Quenched free energy of a disordered helix–coil chain

In this Zimm–Bragg model each unit of an infinite polymer is coil or helix. A step adds a unit, with weight u if coil or v if helix, times x unless it is the first unit of a helix. Steps are independently of type A with x = 3 or B with x = 1, equally likely, and u = 1 and v = 2 throughout. Bound γ = lim ⟨ln Z⟩/N = −βf per step.

Bounds are rounded outwards (lower ones down, upper ones up), and the gaps between them come from the printed numbers.

The state is the last unit, coil or helix. From the old state (row) to the new (column), the transfer matrices are A = [3 2; 3 6] and B = [1 2; 1 2].

By Jensen, averaging Z itself bounds γ from above: (1/2)A + (1/2)B = [2 2; 2 4] has the characteristic polynomial λ² − 6λ + 4 and top eigenvalue 3 + √5 ≈ 5.2361, so γ ≤ 1.6556. Multiplying each type's matrix by some c > 0 only adds ⟨ln c⟩ to γ, but can improve this annealed bound (Morita). Annealing shifts the types' frequencies to 0.707 and 0.293, and c = (2, 5) counters that. It gives [11 14; 11 22]/2, with eigenvalue (33 + √737)/4 ≈ 15.0369, and subtracting (1/2) ln 2 + (1/2) ln 5 leaves γ ≤ 1.5593. Such weights on runs of 2, 3 and 4 steps give 1.5591451, 1.5591440 and 1.5591440. From below, ln Z is convex in the entries' logarithms, so each entry may be replaced by its geometric mean: [1.7321 2; 1.7321 3.4641] has eigenvalue 4.6509, and γ ≥ 1.5370.

End the product of matrices with the column e = (1, 1), which doesn't change γ. A step M after the k steps W multiplies Z by a weighted mean of the ratios of WMe's components to We's, whatever came earlier. So the mean logarithms of the least and greatest ratio bound γ.
k = 0: Ae = (5, 9): 5 to 9; Be = (3, 3): 3. So (1/2) ln 5 + (1/2) ln 3 ≤ γ ≤ (1/2) ln 9 + (1/2) ln 3, or 1.354 ≤ γ ≤ 1.648.
k = 1: AAe = (33, 69): 33/5 to 23/3; ABe = (15, 27): 3; BAe = (23, 23): 23/3; BBe = (9, 9): 3. So (1/4) ln(33/5) + (1/2) ln 3 + (1/4) ln(23/3) ≤ γ ≤ (1/2) ln(23/3) + (1/2) ln 3, or 1.530 ≤ γ ≤ 1.568.
k = 2: AAAe = (237, 513): 79/11 to 171/23; AABe = (99, 207): 3; ABAe = (115, 207): 23/3; ABBe = (45, 81): 3; BAAe = (171, 171): 171/23; BABe = (69, 69): 3; BBAe = (69, 69): 23/3; BBBe = (27, 27): 3. So 1.5557 ≤ γ ≤ 1.5601.
k = 3: AAAAe = (1737, 3789): 579/79 to 421/57; AAABe = (711, 1539): 3; AABAe = (759, 1587): 23/3; AABBe = (297, 621): 3; ABAAe = (855, 1539): 171/23; ABABe = (345, 621): 3; ABBAe = (345, 621): 23/3; ABBBe = (135, 243): 3; BAAAe = (1263, 1263): 421/57; BAABe = (513, 513): 3; BABAe = (529, 529): 23/3; BABBe = (207, 207): 3; BBAAe = (513, 513): 171/23; BBABe = (207, 207): 3; BBBAe = (207, 207): 23/3; BBBBe = (81, 81): 3. So 1.55876 ≤ γ ≤ 1.55925.

Gaps are relative to the plain annealed bound's excess over the last row's midpoint, 0.0965.
k | sequences | γ ≥ | γ ≤ | gap | time
3 | 16 | 1.55876 | 1.55925 | 0.51% | <0.01 s
4 | 32 | 1.559101 | 1.559156 | 0.057% | <0.01 s
5 | 64 | 1.5591392 | 1.5591452 | 0.0062% | <0.01 s
6 | 128 | 1.55914344 | 1.55914410 | 0.00068% | <0.01 s

The periodic chain AB = [5 10; 9 18] grows at 1.5677 per step, above γ. Long pure stretches, with eigenvalues (9 + √33)/2 and 3, give 1.5482, below γ.